42 particles with the Coulomb repulsion 1/r in a periodic 2D cell

42 identical classical particles lie in a periodic cell of area 42, which is a 1 : 2 rectangle. They and their images interact by v(r) = 1/r, in a uniform neutralizing background. Enclose e₀, the least value of the energy per particle e.

Bounds, including those on the frustration, are rounded outwards (lower ones down, upper ones up) after allowing for numerical error, which can move even a round value. Gaps come from the printed bounds.

The edges are 4.583, 9.165, and the wave exp(2πik·x) with indices (n₁ n₂) has k² = q/84, where q = 4n₁² + n₂². Take Ewald's split v = s + w with s = erfc(√π r)/r, and let a hat denote the Fourier transform. Then e = b + ½ Σ s(r) + ½ Σ m ŵ(k). The first sum is over a particle's partners and images, averaged over particles, and the second over k ≠ 0, with m = |Σ exp(2πik·x)|²/1764. The constant is b = [−ŝ(0) − w(0)]/2 = −2. Both sums are nonnegative, so e₀ ≥ −2.0001.

A Bravais lattice fits if its reciprocal basis has integer indices with determinant ±42. The best found are:
basis | q | first three r (partners) | ½ Σ s | ½ Σ m ŵ | e, at most
(1 9) (4 −6) | 85, 100 | 1.006 (2), 1.091 (2), 1.139 (2) | 0.02112 | 0.02112 | −1.95776
(2 −8) (5 1) | 80, 101 | 0.976 (2), 1.097 (2), 1.18 (2) | 0.02289 | 0.02289 | −1.95422
(3 7) (3 −7) | 85, 85 | 1.006 (4), 1.309 (2), 1.528 (2) | 0.02411 | 0.02411 | −1.95178
(2 8) (4 −5) | 80, 89 | 0.976 (2), 1.029 (2), 1.35 (2) | 0.0251 | 0.0251 | −1.9498
None of 304 numerical descents beats the first.

Following Delsarte and Yudin, move a function g(x) = Σ g_k cos(2πk·x)/42 from the first sum to the second. Both stay nonnegative if g lies below s summed over images and g_k ≥ −ŵ(k), and the bound rises by [g₀ − g(0)]/2. Linear programs find g, and Taylor bounds on boxes prove the inequality. Gaps are relative to the 0.0422 between b and the upper bound. Unused waves have g_k = 0, so their ½ Σ m ŵ is dropped, which is listed for the best trial on the same scale. The relaxed (dual) optimum can give an unused wave an impossible m ≤ −0.002, and the first with k² < 5.5 is named.
q up to | waves | lower bound | gap | dropped | violated | seconds
25 | 42 | −1.9966 | 92% | 50% | m(1 5) = −0.38 | 0.2
53 | 88 | −1.9836 | 61% | 50% | m(3 5) = −0.57 | 0.3
89 | 142 | −1.9808 | 55% | 23% | m(1 11) = −0.23 | 0.6
185 | 294 | −1.96050 | 6.5% | under 0.1% | m(6 7) = −0.056 | 0.6
281 | 444 | −1.96008 | 5.5% | under 0.1% | m(6 12) = −0.060 | 2.1
421 | 660 | −1.96006 | 5.5% | under 0.1% | m(8 13) = −0.0026 | 3.1
So −1.96006 ≤ e₀ ≤ −1.95776.

Some waves of the best certificate, with m averaged over those related by symmetry (uncertified; 0 means zero within the solvers' tolerance):
indices | number | q | k | ŵ | ŵ + g_k | m, relaxed | m, trial
(0 1) | 2 | 1 | 0.109 | 7.19 | 7.20 | 0 | 0
(0 2) | 2 | 4 | 0.218 | 2.68 | 2.68 | 0 | 0
(1 0) | 2 | 4 | 0.218 | 2.68 | 2.68 | 0 | 0
(3 6) | 4 | 72 | 0.926 | 0.0219 | 0.0040 | 0 | 0
(4 3) | 4 | 73 | 0.932 | 0.0209 | 0.0031 | 0 | 0
(2 8) | 4 | 80 | 0.976 | 0.0148 | 0.00038 | 0 | 0
(4 4) | 4 | 80 | 0.976 | 0.0148 | 0.00084 | 0 | 0
(0 9) | 2 | 81 | 0.982 | 0.0141 | 0.0013 | 0 | 0
(1 9) | 4 | 85 | 1.006 | 0.0116 | 0 | 0.0074 | 0.50
(3 7) | 4 | 85 | 1.006 | 0.0116 | 0 | 0.028 | 0
(4 5) | 4 | 89 | 1.029 | 0.00959 | 0 | 0.26 | 0
(2 9) | 4 | 97 | 1.075 | 0.00658 | 0 | 0.37 | 0
(0 10) | 2 | 100 | 1.091 | 0.00572 | 0 | 0.28 | 0
(3 8) | 4 | 100 | 1.091 | 0.00572 | 0 | 0.30 | 0
(4 6) | 4 | 100 | 1.091 | 0.00572 | 0 | 0.028 | 0.50
(5 0) | 2 | 100 | 1.091 | 0.00572 | 0 | 0.015 | 0
(5 1) | 4 | 101 | 1.097 | 0.00546 | 0 | 0.32 | 0
(1 10) | 4 | 104 | 1.113 | 0.00475 | 0 | 0.0028 | 0
(5 2) | 4 | 104 | 1.113 | 0.00475 | 0 | 0.046 | 0
(5 3) | 4 | 109 | 1.139 | 0.00377 | 1.7×10⁻⁵ | 0 | 0.50
(6 12) | 4 | 288 | 1.852 | 1.87×10⁻⁶ | 7.6×10⁻⁵ | 0 | 0.50
Over all waves, and from unrounded values, the trial's ½ Σ (ŵ + g_k) m is 9% of the gap, with 3% from (6 12), and its pairs' s − g is the rest.

The infinite triangular crystal has e = −1.960516. This cell provably frustrates it, by between 0.00045 and 0.0028 per particle.